The spectral gap from a supersymmetric partner

(a) On the line let W = x³/2 + (1/4)x|x| − x/4 and H₋ = −d²/dx² + W² − W′. Bound the gap Δ above its ground state.
(b) As in (a), with W = x³/2 + (3/2)x|x| − x/4.
(c) As in (a), with W = x³/2 + 3x|x| − x/4.

Bounds are rounded outwards (lower ones down, upper ones up). Percentages come from the rounded numbers as printed.

(a) With Q = d/dx + W, H₋ = Q†Q annihilates the normalizable exp(−∫W). QQ† has the same spectrum without that zero, so Δ is the lowest level of H = QQ† = −d²/dx² + V, with V = W² + W′. V and its ground state are even, so only x > 0 is written. For x > 0, V = x⁶/4 + x⁵/4 − 3x⁴/16 − x³/8 + 25x²/16 + x/2 − 1/4.

The Bakry–Émery bound Δ ≥ inf 2W′ says nothing, as 2W′ = 3x² + x − 1/2 gets down to about −0.50.

For real w(x), integrating ‖ψ′ + wψ‖² by parts gives H = A†A + U, with A = d/dx + w and U = V + w′ − w² (w(0) = 0 leaves no boundary term). As A†A ≥ 0, Δ ≥ inf U, and a number lies under U if the difference can be written with no negative term.

With w = ax, U = x⁶/4 + x⁵/4 − 3x⁴/16 − x³/8 + (25/16 − a²)x² + x/2 + a − 1/4, and inf U is largest near a = 1.48. For w = 59x/40,
  w′ = 59/40 and w² = 3481x²/1600
  U = x⁶/4 + x⁵/4 − 3x⁴/16 − x³/8 − 981x²/1600 + x/2 + 49/40
  U − 49/40 = x(x − 5/6)²(x³/4 + 2x²/3 + 3x/4 + 545/864) + (1/32)x(x − 4/3)² + 89x²/129600 + 199x/31104 ≥ 0
so Δ ≥ 49/40 = 1.225.

No orthogonality is needed for an upper bound on the partner. The state ψ = e^(−a²x²/2) has ⟨xⁿ⁺²⟩/⟨xⁿ⟩ = (n + 1)/(2a²) and ⟨x⟩ = 1/(√π·a), and kinetic energy a²/2. So ⟨H⟩ = a²/2 + 15/(32a⁶) + 1/(2√π·a⁵) − 9/(64a⁴) − 1/(8√π·a³) + 25/(32a²) + 1/(2√π·a) − 1/4, which has a minimum near a = 1.32, and a = 4/3 gives Δ ≤ 8/9 + 10935/131072 + 243/(2048√π) − 729/16384 − 27/(512√π) + 225/512 + 3/(8√π) − 1/4 < 1.367.

So 1.225 ≤ Δ ≤ 1.367, a gap of 10% of Δ itself. Numerically (uncertified) Δ ≈ 1.3528. On the same scale the lower bound misses it by 9.4%, and the upper by 1.0%.

(b) For x > 0, V = x⁶/4 + 3x⁵/2 + 2x⁴ − 3x³/4 + 25x²/16 + 3x − 1/4.

The Bakry–Émery bound Δ ≥ inf 2W′ says nothing, as 2W′ = 3x² + 6x − 1/2 gets down to about −0.50.

With w = ax, U = x⁶/4 + 3x⁵/2 + 2x⁴ − 3x³/4 + (25/16 − a²)x² + 3x + a − 1/4, and inf U is largest near a = 2.61. For w = 31x/12,
  w′ = 31/12 and w² = 961x²/144
  U = x⁶/4 + 3x⁵/2 + 2x⁴ − 3x³/4 − 46x²/9 + 3x + 7/3
  U − 7/3 = x⁶/4 + 3x⁵/2 + 2x⁴ − 3x³/4 − 46x²/9 + 3x = x²(x − 2/3)²(x²/4 + 11x/6 + 13/3) + (455/108)x(x − 76/91)² + 151x/2457 ≥ 0
so Δ ≥ 7/3 > 2.333.

With w = kx³ + bx² + ax, U = (1/4 − k²)x⁶ + (3/2 − 2bk)x⁵ + (−2ak − b² + 2)x⁴ − (2ab + 3/4)x³ + (−a² + 3k + 25/16)x² + (2b + 3)x + a − 1/4, and inf U is largest near a = 2.76, b = −0.688 and k = 0.500. For w = x³/2 − 3x²/4 + 11x/4,
  w′ = 3x²/2 − 3x/2 + 11/4 and w² = x⁶/4 − 3x⁵/4 + 53x⁴/16 − 33x³/8 + 121x²/16
  U = 9x⁵/4 − 21x⁴/16 + 27x³/8 − 9x²/2 + 3x/2 + 5/2
  U − 5/2 = 9x⁵/4 − 21x⁴/16 + 27x³/8 − 9x²/2 + 3x/2 = x(x − 2/3)²(9x²/4 + 27x/16 + 5/8) + 4x(x − 53/96)² + 7x/2304 ≥ 0
so Δ ≥ 5/2 = 2.5.

The state ψ = e^(−a²x²/2) has ⟨xⁿ⁺²⟩/⟨xⁿ⟩ = (n + 1)/(2a²) and ⟨x⟩ = 1/(√π·a), and kinetic energy a²/2. So ⟨H⟩ = a²/2 + 15/(32a⁶) + 3/(√π·a⁵) + 3/(2a⁴) − 3/(4√π·a³) + 25/(32a²) + 3/(√π·a) − 1/4, which has a minimum near a = 1.68, and a = 5/3 gives Δ ≤ 25/18 + 2187/100000 + 729/(3125√π) + 243/1250 − 81/(500√π) + 9/32 + 9/(5√π) − 1/4 < 2.693.

So 2.500 ≤ Δ ≤ 2.693, a gap of 7.2% of Δ itself. Numerically (uncertified) Δ ≈ 2.6819. On the same scale the lower bounds 2.333 and 2.500 miss it by 13% and 6.8%, and the upper by 0.41%.

(c) For x > 0, V = x⁶/4 + 3x⁵ + 35x⁴/4 − 3x³/2 + 25x²/16 + 6x − 1/4.

The Bakry–Émery bound Δ ≥ inf 2W′ says nothing, as 2W′ = 3x² + 12x − 1/2 gets down to about −0.50.

With w = ax, U = x⁶/4 + 3x⁵ + 35x⁴/4 − 3x³/2 + (25/16 − a²)x² + 6x + a − 1/4, and inf U is largest near a = 3.79. For w = 15x/4,
  w′ = 15/4 and w² = 225x²/16
  U = x⁶/4 + 3x⁵ + 35x⁴/4 − 3x³/2 − 25x²/2 + 6x + 7/2
  U − 7/2 = x(x − 2/3)²(x³/4 + 10x²/3 + 99x/8 + 27/2) + 17x⁴/24 + x³/54 ≥ 0
so Δ ≥ 7/2 = 3.5.

With w = kx³ + bx² + ax, U = (1/4 − k²)x⁶ + (3 − 2bk)x⁵ + (−2ak − b² + 35/4)x⁴ − (2ab + 3/2)x³ + (−a² + 3k + 25/16)x² + (2b + 6)x + a − 1/4, and inf U is largest near a = 3.96, b = −1.03 and k = 0.500. For w = x³/2 − x² + 4x,
  w′ = 3x²/2 − 2x + 4 and w² = x⁶/4 − x⁵ + 5x⁴ − 8x³ + 16x²
  U = 4x⁵ + 15x⁴/4 + 13x³/2 − 207x²/16 + 4x + 15/4
  U − 73/20 = x(x − 11/20)²(4x² + 163x/20 + 2851/200) + (2221/8000)(x − 3/5)² + 1681x/80000 + 11/200000 ≥ 0
so Δ ≥ 73/20 = 3.65.

The state ψ = e^(−a²x²/2) has ⟨xⁿ⁺²⟩/⟨xⁿ⟩ = (n + 1)/(2a²) and ⟨x⟩ = 1/(√π·a), and kinetic energy a²/2. So ⟨H⟩ = a²/2 + 15/(32a⁶) + 6/(√π·a⁵) + 105/(16a⁴) − 3/(2√π·a³) + 25/(32a²) + 6/(√π·a) − 1/4, which has a minimum near a = 2.00, and a = 2 gives Δ ≤ 2 + 15/2048 + 3/(16√π) + 105/256 − 3/(16√π) + 25/128 + 3/√π − 1/4 = 4839/2048 + 3/√π < 4.056.

So 3.650 ≤ Δ ≤ 4.056, a gap of 10% of Δ itself. Numerically (uncertified) Δ ≈ 4.0452. On the same scale the lower bounds 3.500 and 3.650 miss it by 13% and 9.8%, and the upper by 0.27%.